Weighted clusters for the spin-1/2 Heisenberg model on the ruby lattice with the short diagonals of its hexagons, J = (1, 1, 1)

Spins 1/2 sit on the infinite ruby lattice with the short diagonals of its hexagons. Its 2D cell has six sites (A1 to A6), and A2(1,0) is A2 shifted by (1,0) cells. Each cell's 18 bonds form three symmetry classes:
class 1, J₁ = 1: A1–A2(1,0), A1–A4(1,−1), A2–A4(0,−1), A3–A5(0,−1), A3–A6(1,−1), A5–A6(1,0) (making triangles)
class 2, J₂ = 1: A1–A3, A1–A5, A2–A3, A2–A6, A4–A5, A4–A6 (making hexagons)
class 3, J₃ = 1: A1–A2, A1–A4, A2–A4, A3–A5, A3–A6, A5–A6 (short diagonals, making triangles)
H = Σ J Sᵢ·Sⱼ counts each bond once, with ħ = 1. Bound the ground-state energy per site, e.

Bounds are rounded outwards (lower ones down, upper ones up), and a tiny safety margin can shift even round values. Unless stated otherwise, gaps and percentages come from the printed numbers.

Let c₁, c₂, c₃ be the means of ⟨S·S⟩ over each class. Then e = c₁ + c₂ + c₃. Adding angular momenta shows 3c₁ ≥ −3/4 on a triangle (A1, A2(1,0), A4(1,−1)), 2c₂ + c₃ ≥ −3/4 on a triangle (A1, A2, A3) and 3c₃ ≥ −3/4 on a triangle (A1, A2, A4). Multiplying by 1/3, 0.5 and 1/6 and summing gives e ≥ −0.7500.

Any state bounds e from above. These repeat a unit along the given cell vectors, perhaps with commuting or disjoint gates on top, so that interval arithmetic can evaluate them on the infinite lattice.
optimized unit | repeated by | e ≤
six unentangled spins | (1,0) (0,1) | −0.375 + 10⁻⁶
six spins with 18 commuting gates exp(−iθSᶻSᶻ), one a bond, in local axes | (1,0) (0,1) | −0.5025
two 12-site clusters | (2,−2) (1,1) | −0.5181
one 12-site cluster joined by four 3-site gates | (1,0) (1,−2) | −0.5425

For Anderson's cluster bound, spread one cell's total couplings, 6 for c₁, 6 for c₂ and 6 for c₃, over the matching terms in a cluster, to make an operator W. Averaged over its symmetry copies, ⟨W⟩ = 6e in the ground state, so e ≥ λ/6 for its lowest eigenvalue λ. The weights can be tuned, and other terms added with weights that cancel over equivalent places, since neither changes that average. These are six of 50 clusters tried with tuned weights, each the best trade-off of bound and simplicity in its size range, except III, picked as a weaker contrast:
I, A1 with its six neighbours: A1, A2(1,0), A4(1,−1), A3, A5, A2, A4
II, A1 with its six neighbours and two further sites: A1, A2(1,0), A4(1,−1), A3, A5, A2, A4, A3(0,1), A5(0,−1)
III, a class-1 triangle with six of its twelve neighbours: A1, A2(1,0), A4(1,−1), A3, A5, A3(1,0), A6(1,0), A5(1,−1), A6(1,−1)
IV, a square with seven of its ten neighbours: A1, A5, A6(1,0), A2(1,0), A4(1,−1), A3(0,1), A3, A4, A2, A6, A3(1,0)
V, a square with nine of its ten neighbours: A1, A5, A6(1,0), A2(1,0), A4(1,−1), A3(0,1), A3, A4, A2, A6, A3(1,0), A4(1,0), A1(1,0)
VI, a square with its ten neighbours: A1, A5, A6(1,0), A2(1,0), A3(0,1), A4(1,−1), A3, A4, A3(1,0), A4(1,0), A2, A6, A1(1,0), A5(1,0)

The table has certified lower bounds on e, with the number of free weights in brackets. The gap is from a row's best bound to the best trial state's energy, relative to that energy's magnitude, 0.5425.
cluster | sites | bonds by class | equal weights | tuned weights | added pair terms | added four-site terms | gap | seconds
I | 7 | 3+4+4 | −0.7501 | −0.6501 (4) | none free | −0.6501 (5) | 20% | <0.1
II | 9 | 5+4+4 | −0.8190 | −0.6501 (5) | −0.6487 (9) | −0.6455 (29) | 19% | 0.2
III | 9 | 6+6+3 | −0.9126 | −0.9097 (1) | none free | none free | 68% | <0.1
IV | 11 | 6+8+7 | −0.7075 | −0.6375 (18) | −0.6321 (41) | not run | 17% | 0.7
V | 13 | 6+10+10 | −0.7036 | −0.6300 (23) | −0.6238 (62) | not run | 15% | 10
VI | 14 | 6+12+12 | −0.6788 | −0.6273 (6) | −0.6208 (12) | not run | 14% | 2
On VI, tuned weights close 38% of the gap from −0.6788 and added pair terms 4.8%. The 7 sites of I beat the 9 of III by 0.2596.

Number the sites of VI from 1 to 14. Each row's terms share its weight evenly.
for | terms | equal weight | mean in a ground state of that W | tuned weight
c₁ | 1–4, 2–3 | 2 | 0.020 | 2.52
c₁ | 1–6, 2–5, 3–5, 4–6 | 4 | −0.365 | 3.48
c₂ | 1–2, 3–4 | 1 | −0.232 | 2.63
c₂ | 1–7, 2–8, 3–10, 4–9 | 2 | −0.164 | 3.05
c₂ | 7–11, 8–12, 9–13, 10–14 | 2 | −0.353 | 0.4
c₂ | 11–12, 13–14 | 1 | −0.037 | −0.08
c₃ | 1–8, 2–7, 3–9, 4–10 | 2 | −0.164 | 3.23
c₃ | 1–11, 2–12, 3–14, 4–13 | 2 | −0.157 | 2.21
c₃ | 7–12, 8–11, 9–14, 10–13 | 2 | −0.353 | 0.56
Equal weights let c₁ be −0.365 on 1–6 but 0.020 on the equivalent 1–4. Tuning gives these two terms the weights 0.87 and 1.3, and both means become −0.194 in a mixture of the tuned W's lowest states. For total Sᶻ = 0, 1, 2, 3, 4, W's lowest levels are −3.7634, −3.7631, −3.7499, −3.7182, −3.2877, and no other sector goes below the least of them. With these rounded weights, interval Cholesky factorization proves W ≥ −3.7635, so e ≥ −0.6273.

That optimum still tells apart operators that the lattice makes equivalent. Added terms equalize the sets (a), (b) and (c) in turn, each the best of up to four tried, using three of the six further free weights.
set | added terms | mean just before its turn | weight
(a) | S·S on 1–14, 2–13, 3–11, 4–12 | −0.066 | 0.236
(a) | S·S on 5–11, 5–13, 6–12, 6–14 | −0.161 | −0.236
(b) | S·S on 1–12, 2–11, 3–13, 4–14 | 0.217 | −0.626
(b) | S·S on 7–8, 9–10 | 0.250 | 0.626
(c) | S·S on 1–13, 2–14, 3–12, 4–11 | 0.085 | 0.252
(c) | S·S on 5–7, 5–9, 6–8, 6–10 | 0.020 | −0.252
The nine earlier weights are now 2.492, 3.508, 2.614, 3.143, 0.383, −0.14, 3.305, 2.097, 0.598. With this rounding, W ≥ −3.7303, so e ≥ −0.6218, a gain of 0.0055. With unrounded weights, the three steps bring 26%, 50% and 24% of the gain. The table's −0.6208 comes from a separate certificate, with all twelve free weights tuned to seven decimals.

The best lower bound is the table's entry for VI with added pair terms, whose certificate isn't printed. So −0.6208 ≤ e ≤ −0.5425, which is 0.1675 to 0.2458 below the unentangled state's −0.375. Diagonalizing 18 sites with periods (1,1) (1,−2) gives an uncertified −0.5835.
uncertified mean | optimum of cluster VI | best trial state | difference × coefficient in e
c₁ | −0.1928 | −0.1435 | 0.0493
c₂ | −0.2106 | −0.2010 | 0.0096
c₃ | −0.2173 | −0.1981 | 0.0192
The last column adds up to 0.0781, which differs from cluster VI's gap of 0.0783 owing to rounding.

Retuning cluster V, without added terms, at other values of J₂ gives these bounds, beside its uncertified means:
J₂ | e ≥ | c₁ | c₂ | c₃
0.25 | −0.4969 | −0.24 | −0.09 | −0.24
0.5 | −0.5309 | −0.22 | −0.17 | −0.22
0.75 | −0.5780 | −0.21 | −0.20 | −0.22
1.25 | −0.6849 | −0.19 | −0.22 | −0.22
1.5 | −0.7415 | −0.18 | −0.23 | −0.22
2 | −0.8646 | −0.18 | −0.32 | −0.05
Used as a trial state at another J₂, the original ground state has energy e + (c₂)(J₂ − 1), which can't be below that row's bound. Since e ≤ −0.5425, J₂ = 2 gives c₂ ≥ (−0.8646 + 0.5425)/1 ≥ −0.323 and J₂ = 0.25 gives c₂ ≤ (−0.4969 + 0.5425)/(−0.75) ≤ −0.060.